The ¹L terms of f¹⁰ with a reversed quadrupole force: a test of Hund's first rule by pair counting

Ten electrons occupy the 14 states of one l = 3 shell, without spin–orbit coupling. They interact with the Slater–Condon parameters F₂ = −20, F₄ = 9 and F₆ = 1 (F₂ = F²/225, F₄ = F⁴/1089, F₆ = F⁶/7361.64, and F⁰ is dropped). Bound E, the lowest of the two ¹L terms, and compare it with the term that Hund's rules pick.

Bounds are rounded outwards (lower ones down, upper ones up). Gaps and percentages come from the printed numbers.

H = Σ V_λ n_λ, where n_λ counts the pairs of orbital angular momentum λ, and the V_λ for λ = 0, 1, … are
¹S: 60 F₂ + 198 F₄ + 1716 F₆ = 2298
³P: 45 F₂ + 33 F₄ − 1287 F₆ = −1890
¹D: 19 F₂ − 99 F₄ + 715 F₆ = −556
³F: −10 F₂ − 33 F₄ − 286 F₆ = −383
¹G: −30 F₂ + 97 F₄ + 78 F₆ = 1551
³H: −25 F₂ − 51 F₄ − 13 F₆ = 28
¹I: 25 F₂ + 9 F₄ + F₆ = −418
Hund's term ⁵I occurs once and contains the determinant with m = 3, …, −3 up and m = 3, 2, 1 down. That has n₀ = 3/7, n₁ = 30/7, n₂ = 15/7, n₃ = 32/3, n₄ = 27/7, n₅ = 379/21 and n₆ = 39/7, so E(⁵I) = −8233.

Minimizing ⟨H⟩ over mean n_λ ≥ 0, under conditions that every state obeys, bounds E from below. Of the 45 pairs, spin 0 makes Y = n₁ + n₃ + n₅ = S(S + 1)/2 + 3·10·8/8 = 30 triplets. L = 8 fixes X = 2 n₁ + 6 n₂ + 12 n₃ + 20 n₄ + 30 n₅ + 42 n₆ at 72 + 10·8·12 = 1032. So E ≥ −39543, at n₁ = 249/14, n₅ = 171/14 and n₆ = 15. The squares of the charge and spin multipoles of rank k ≤ 6 can't be negative: G_k = 10 + 2 Σ R_k n_λ ≥ 0 and G′_k = 30 + 2 (Σ_(λ odd) − 3 Σ_(λ even)) R_k n_λ ≥ 0, with the 6j symbol R_k = 7(−1)^λ{3 3 λ; 3 3 k}. The four holes form pairs too. In a channel of w = 2λ + 1 (singlet) or 3(2λ + 1) (triplet) states, reordering the operators counts h_λ = n_λ + w(1 − 2·10/14) ≥ 0 of them, so n₀ ≥ 3/7, n₁ ≥ 27/7, n₂ ≥ 15/7, n₃ ≥ 9, n₄ ≥ 27/7, n₅ ≥ 99/7 and n₆ ≥ 39/7. With v particles unpaired (the seniority), the quasi-spin Casimir gives n₀ = (10 − v)(6 − v)/28. Only v = 4 occurs here, so n₀ = 3/7.

Each step imposes the violated condition that raises the bound most. Only the closest runners-up are named, and bounds come from the unrounded minima.
1. G₆ = 10 + (1716 n₀ − 1287 n₁ + 715 n₂ − 286 n₃ + 78 n₄ − 13 n₅ + n₆)/858 is −16.8 there. Imposing G₆ ≥ 0 gives E ≥ −25237, at n₁ ≈ 9.8845, n₂ ≈ 6.1454, n₅ ≈ 20.1155 and n₆ ≈ 8.8546. In its place, n₄ ≥ 27/7 would give −26136, G′₁ (which was −64) would give −27127 and n₃ ≥ 9 would give −32145.
2. Imposing n₄ ≥ 27/7 gives E ≥ −15945, at n₁ ≈ 9.13, n₂ = 429/98, n₄ = 27/7, n₅ ≈ 20.87 and n₆ = 663/98. In its place, G′₂ (which was −5.7) would give −22332, n₃ ≥ 9 would give −22703 and G₃ (which was −15) would give −23125.
3. Imposing n₃ ≥ 9 gives E ≥ −13411, at n₁ ≈ 6.027, n₂ ≈ 2.288, n₃ = 9, n₄ = 27/7, n₅ ≈ 14.973 and n₆ ≈ 8.855. In its place, G₃ (which was −15) would give −13833.
4. G′₁ = 30 + (36 n₀ − 11 n₁ + 27 n₂ − 6 n₃ + 6 n₄ + 3 n₅ − 27 n₆)/6 is −8.26 there. Imposing G′₁ ≥ 0 gives E ≥ −11809, at n₁ = 36/7, n₂ = 125/42, n₃ = 9, n₄ = 27/7, n₅ = 111/7 and n₆ = 49/6. In its place, n₀ ≥ 3/7 would give −12552.
5. Imposing n₀ ≥ 3/7 gives E ≥ −10576, at n₀ = 3/7, n₁ = 36/7, n₂ = 52/21, n₃ = 9, n₄ = 27/7, n₅ = 111/7 and n₆ = 173/21.
Now all 19 hold. The linear program's multipliers give a certificate, in which no term after the first is negative in this sector. Using Σ n_λ = 45,
H = −10576 + (6160/3) h₄ + 822 h₃ + 194 G′₁ + 2877 h₀ + 104 (Y − 30) + (157/3) (X − 1032) ≥ −10576.

The best ¹L vector in 5 determinants, with n_λ ≈ 0.43, 3.86, 2.64, 10.20, 4.25, 15.95, 7.68, gives E ≤ −7858. Its excess of 2718 over −10576 comes from the certificate's terms (multiplier times value in the unrounded state), led by 822·1.20 for h₃ (36%), 194·4.82 for G′₁ (34%) and (6160/3)·0.389 for h₄ (29%). The other 1% is rounding. The linear program (2 ms) leaves a gap of 725% of 375, that vector's distance to ⁵I. For O cubic in the fermion operators, O†O + OO† ≥ 0 has no three-body part. These T1 and T2 conditions (90 ms) raise the bound to −9778 (gap 512%).
So −1545 ≤ E − E(⁵I) ≤ 375, with the lower bound from the run with T1 and T2, whose own certificate isn't printed. That leaves their order unproved.

Lower and upper bounds on the lowest term of each of these types, measured from ⁵I:
term | how many | linear program | + T1, T2 | at most
¹S | 2 | −5723 | −5172 | −4648
¹D | 4 | −5700 | −4968 | −3826
¹F | 1 | −5483 | −4692 | 189
¹G | 4 | −5065 | −4346 | −2704
¹H | 2 | −4541 | −3901 | −2011
¹I | 3 | −3913 | −3347 | −765
¹K | 1 | −3181 | −2557 | 1905
¹L | 2 | −2343 | −1545 | 375
¹N | 1 | −355 | 1063 | 1065